Two spinless fermions in a harmonic trap with a barrier, in one dimension

Two spinless fermions (ħ = m = 1) move in the continuum on the whole line, in the potential v(x) = 0.5x² + exp(−x²). They have the Rydberg-dressed repulsion w(r) = 0.5/[1 + (r/2)⁶]. E is the lowest level, and E′ the second level.

Bounds, including those on v and orbital energies, are rounded outwards (lower ones down, upper ones up). Tabulated gaps come from the printed numbers.

Cutting the line at ±5 with Neumann conditions can only lower E, and v ≥ 12.500 outside. With one or two particles out there, their repulsion dropped and the rest bounded as below, the energy is at least 1.166 + 12.500 = 13.666 or 2 × 12.500 = 25.000. So a lower bound for |x| < 5 holds on the whole line, up to 13.666.

Inside the cuts, orbitals 1 to 4 have energies of at least 1.166, 1.825, 2.778, 3.723. Dropping w gives E ≥ 1.166 + 1.825 = 2.991.

A preliminary trial state gives E ≤ 3.28. Bazley's inequality w ≥ P[P(w + c)⁻¹P]⁻¹P − c holds for any projection P and shift c > 0. If P keeps the orbital products with energy under the cutoff 3.28 + c, all others stay at or above 3.28, and a finite matrix gives the bound. For the orbitals (1,2) alone, ⟨w⟩ ≈ 0.380 − 0.083 ≈ 0.297 would become 1/0.7850 − 1 ≈ 0.274 at c = 1. The cutoff 4.28 keeps (1,2) and (1,3), where 1/(w + 1) ≈ [[0.785, 0], [0, 0.761]]. From unrounded entries and orbital energies, H becomes [[3.2657, 0], [0, 4.2580]], which gives 3.265. The final trial state's main configurations in the first eight orbitals have these uncertified weights.
orbitals | energy | in that matrix's lowest state | in the final trial state
(1,2) | 1.166 + 1.825 = 2.991 | 1.0000 | 0.9902
(2,3) | 1.825 + 2.778 = 4.603 | left out | 0.0081
(1,4) | 1.166 + 3.723 = 4.889 | left out | 0.0016
all others | – | under 0.0005 | 0.0001

Rayleigh–Ritz with walls at ±5 gives upper bounds, and gaps are relative to w's effect, 0.281.
c | cutoff | Neumann states | lower | upper | gap | time
1 | 4.28 | 2 | 3.265 | 3.289 | 8.5% | 30 ms
3 | 6.28 | 6 | 3.27177 | 3.27249 | 0.26% | 30 ms
7 | 10.28 | 20 | 3.27197 | 3.27211 | 0.050% | 40 ms
15 | 18.28 | 77 | 3.2719962 | 3.2719995 | 0.0012% | 50 ms
So 3.2719962 ≤ E ≤ 3.2719995. Even without w, the enclosures of the orbital energies would leave a gap of 1.0×10⁻⁶. The trial state has ⟨w⟩ ≈ 0.264 and largest natural occupations 1.000, 1.000, under 0.001, under 0.001.

The same method encloses the other states.
state | bound without w (inside the cuts) | main orbitals and weight | lower | upper | minus E
second level | 3.944 | (1,3), 99% | 4.2642032 | 4.2642071 | [0.9922037, 0.9922109]
third level | 4.603 | (2,3), 95% | 4.8287158 | 4.8287210 | [1.5567163, 1.5567248]

Other repulsions give:
w | E | E′ − E
0.05/[1 + (r/2)⁶] | [3.02127, 3.02128] | [0.95639, 0.95642]
0.125/[1 + (r/2)⁶] | [3.06489, 3.06491] | [0.96219, 0.96222]
0.25/[1 + (r/2)⁶] | [3.13599, 3.13600] | [0.97204, 0.97206]
0.75/[1 + (r/2)⁶] | [3.39951, 3.39952] | [1.01268, 1.01271]